Certified correlations of the spin-1 Heisenberg chain with three-site exchange

Each site n ∈ ℤ has a spin Sₙ of length 1 (ħ = 1), and

H = Σₙ [Sₙ·Sₙ₊₁ + 0.05 {Sₙ·Sₙ₊₁, Sₙ₊₁·Sₙ₊₂}],

where braces are an anticommutator. Bound the mean of O = Sₙ·Sₙ₊₃, averaged over n, in every ground state, and then other correlations.

Bounds are rounded outwards (lower ones down, upper ones up). Widths come from the printed bounds.

The spectrum of O runs from −2 to 1. A matrix-product state of bond dimension χ = 48 has energy at most U = −1.2356 per site. A ground state of H is a trial state for H + tΣₙO, so if that operator's energy is at least L(t), then t⟨O⟩ ≥ L(t) − U.

For t = 0.25, that operator is the sum of the translates of

K = 0.22 S₁·S₂ + 0.28 S₂·S₃ + 0.28 S₃·S₄ + 0.22 S₄·S₅ + 0.02 {S₁·S₂, S₂·S₃} + 0.01 {S₂·S₃, S₃·S₄} + 0.02 {S₃·S₄, S₄·S₅} + 0.125 S₁·S₄ + 0.125 S₂·S₅.

The lowest sectors of K begin at −1.253 for total spin 0, −1.532 for 1 and −1.189 for 2. So ⟨O⟩ ≥ (−1.532 + 1.2356)/0.25 ≥ −1.186.

For t = −0.25, take

K = 0.3 S₁·S₂ + 0.4 S₂·S₃ + 0.3 S₃·S₄ + 0.025 {S₁·S₂, S₂·S₃} + 0.025 {S₂·S₃, S₃·S₄} − 0.25 S₁·S₄.

The lowest sectors of K begin at −1.2 for total spin 0, −1.2212 for 1 and −1.120 for 2. So ⟨O⟩ ≤ (−1.222 + 1.2356)/(−0.25) ≤ −0.054.

Averaged over translations, any state's density matrix on S₁…S₆ has equal marginals on its first and last five spins. Minimizing the energy over all such matrices, at round values of t picked with hindsight from the optimization below, gives:

t | L(t) | ⟨O⟩
−0.2 | −1.1587 | ≤ −0.384
−0.1 | −1.1878 | ≤ −0.478
−0.05 | −1.2263 | ≤ −0.186
0.1 | −1.3640 | ≥ −1.284
0.2 | −1.4726 | ≥ −1.185
0.5 | −1.858 | ≥ −1.245

With t optimized for each side, and shown rounded, the interval closes as follows. Each row rests on separate certificates, which are not printed. Widths are fractions of the operator's spectral range.

cluster | L(0) | best t (lower, upper) | ⟨O⟩ | width | time
S₁…S₄ | −1.322 | 1.39, −0.1038 | −1.560 to −0.472 | 36% | 0.06 s
S₁…S₅ | −1.269 | 0.234, −0.1172 | −1.182 to −0.512 | 22% | 0.09 s
S₁…S₆ | −1.269 | 0.234, −0.1213 | −1.182 to −0.518 | 22% | 0.2 s

Without any U, S₁…S₆ allows −2 to 1; with U = −0.89999 (χ = 1), −1.706 to 0.841; with U = −1.184 (χ = 2), −1.343 to −0.128; with U = −1.215 (χ = 4), −1.258 to −0.349.

The same method bounds other means. The last two columns, from the density matrix that gives L(0) and from the trial state, are uncertified.

operator | spectral range | proved on S₁…S₆ | width | at L(0) | trial state
Sₙ·Sₙ₊₁ | 3 | −1.437 to −1.355 | 2.7% | −1.430 | −1.396
{Sₙ·Sₙ₊₁, Sₙ₊₁·Sₙ₊₂} | 7 | 2.389 to 3.661 | 18% | 3.233 | 3.207
(Sₙ·Sₙ₊₁)² | 3 | 2.314 to 2.787 | 16% | 2.595 | 2.460
Sₙ·Sₙ₊₂ | 3 | 0.673 to 0.983 | 10% | 0.872 | 0.782
Sₙ·Sₙ₊₃ | 3 | −1.182 to −0.518 | 22% | −0.884 | −0.637
Sₙ·Sₙ₊₄ | 3 | 0.355 to 0.983 | 21% | 0.872 | 0.486

These averages over n have consequences. The spins Sₙ and Sₙ₊₁ are entangled for at least some n, as −1.355 < −1, the limit for separable states.